Coupled CH₃ and CD₃ tops in 1-chloro-2-methylpropene

In 1-chloro-2-methylpropene (SMILES CC(C)=CCl), top 1 is a CH₃ on C and top 2 a CD₃ on C, with top 2 nearer to the Cl atom. Let φᵢ be top i's angle from the potential's minimum, right-handed about the bond that points out to it. With pᵢ = −i∂/∂φᵢ, yᵢ = 1 − cos 3φᵢ and sᵢ = sin 3φᵢ, the model on the torus is, in cm⁻¹,

H = 5.48p₁² + 2.71p₂² − 0.06p₁p₂ + 423y₁ + 114y₂ + 43y₁y₂ − 41s₁s₂.

The potential was fitted to MP2/def2-TZVP energies of relaxed structures (rms error 6 cm⁻¹), and the kinetic terms come from the moments of inertia; the rounded numbers define H. Each pᵢ is conserved modulo 3. Let E(σ₁,σ₂) be the lowest level with pᵢ ≡ σᵢ, and bound E(0,0), E(1,0), E(0,1), E(1,1) and E(1,−1) well enough to order them. All claims are about this model, not about experiment.

Bounds, including derived ones and the separated tops' levels, are rounded outwards (lower ones down, upper ones up), unless marked ≈. The percentage comes from the printed numbers.

First separate the tops, using −0.06p₁p₂ ≥ −0.03(p₁² + p₂²), 43y₁y₂ ≥ 0 and −41s₁s₂ ≥ −20.5(s₁² + s₂²). Then H ≥ h₁ + h₂, with h₁ = 5.45p₁² + 423y₁ − 20.5s₁² and h₂ = 2.68p₂² + 114y₂ − 20.5s₂². Plane waves with a bounded tail give their two lowest levels from below: h₁ has 94.525 and 278.501 for σ = 0, and 94.525 and 278.494 for σ = ±1; h₂ has 30.089 and 90.211 for σ = 0, and 30.093 and 90.108 for σ = ±1. The sum of the two tops' lowest levels bounds a sector's lowest level. The smaller sum with one top excited, β, bounds its next level.

sector | separable bound | β
(0,0) | 124.614 | 184.736
(1,0) | 124.614 | 184.736
(0,1) | 124.618 | 184.633
(1,1) | 124.618 | 184.633
(1,−1) | 124.618 | 184.633

Against the upper bound E(0,0) ≤ 135.190510 found below, this is 10.6 too low (7.8% of E(0,0), in 400 ms), whereas the product state closest to the last Ritz vector below gives E(0,0) ≤ 135.48, 0.29 higher. Switching on one coupling at a time (uncertified), −0.06p₁p₂ moves the level by −0.00076 and leaves a slack of 0.45; 43y₁y₂ moves the level by 0.84 and leaves a slack of 0.84; −41s₁s₂ moves the level by −0.33 and leaves a slack of 9.3.

In waves with pᵢ = σᵢ + 3kᵢ, the diagonal is the kinetic energy plus 580, and the elements for a step in (p₁, p₂) are −233 for ±(3, 0), −78.5 for ±(0, 3), 21 for ±(3, 3) and 0.5 for ±(3, −3). Keep |kᵢ| ≤ M. The Ritz vector's mean and variance, evaluated exactly, go into Temple's inequality with β. In the table it first beats the separable bound at M = 3, where it is 135.562 − 372.26/(184.736 − 135.562) ≈ 127.99 for E(0,0). Differences between sectors are taken before the levels' bounds are rounded.

M | E(0,0) | E(1,0) − E(0,0) | E(0,1) − E(0,0) | E(1,1) − E(1,−1) | time
1 | no bound | no bound | no bound | no bound | –
2 | [47, 142] | [−108, 96] | [−97, 95] | [−112, 112] | 20 ms
3 | [127.9, 135.6] | [−11, 8] | [−8, 8] | [−11, 11] | 30 ms
4 | [134.89, 135.21] | [−0.52, 0.32] | [−0.31, 0.32] | [−0.6, 0.6] | 50 ms
5 | [135.1845, 135.1907] | [−0.013, 0.007] | [−0.004, 0.009] | [−0.013, 0.013] | 90 ms
6 | [135.190444, 135.190511] | [−0.00006, 0.00018] | [0.00223, 0.00237] | [−0.00017, 0.00017] | 100 ms
7 | [135.190509, 135.190510] | [0.0001068, 0.0001085] | [0.0022970, 0.0022979] | [−1.3×10⁻⁶, 1.3×10⁻⁶] | 100 ms
8 | [135.190509, 135.190510] | [0.00010800, 0.00010802] | [0.0022974, 0.0022975] | [−7×10⁻⁹, 5×10⁻⁹] | 200 ms
9 | [135.190509, 135.190510] | [0.00010801, 0.00010802] | [0.0022974, 0.0022975] | [−1.255×10⁻⁹, −1.222×10⁻⁹] | 300 ms
10 | [135.190509, 135.190510] | [0.00010801, 0.00010802] | [0.0022974, 0.0022975] | [−1.2388×10⁻⁹, −1.2386×10⁻⁹] | 400 ms

The sign of E(1,0) − E(0,0) is fixed at M = 7, the sign of E(0,1) − E(0,0) is fixed at M = 6 and the sign of E(1,1) − E(1,−1) is fixed at M = 9. The last row's bounds also put E(0,1) − E(1,0) in [0.0021894, 0.0021895] and E(1,1) − E(0,1) in [0.00010801, 0.00010802], so the order in 1-chloro-2-methylpropene is E(0,0) < E(1,0) < E(0,1) < E(1,1) < E(1,−1). The splitting E(1,0) − E(0,0) is 3.2380 to 3.2384 MHz. For independent tops the splittings would add; here the mean of E(1,±1) departs from that by an amount in [5.73×10⁻⁹, 5.74×10⁻⁹]. Alone, and uncertified, −0.06p₁p₂ would make E(1,1) − E(1,−1) equal to −1.0×10⁻⁹, and −41s₁s₂ to 2.4×10⁻¹¹.

Gaps and ratios use the printed bounds unless stated. Intermediate decimals and uncertified values are each rounded from full precision. The conclusions use the row M = 10.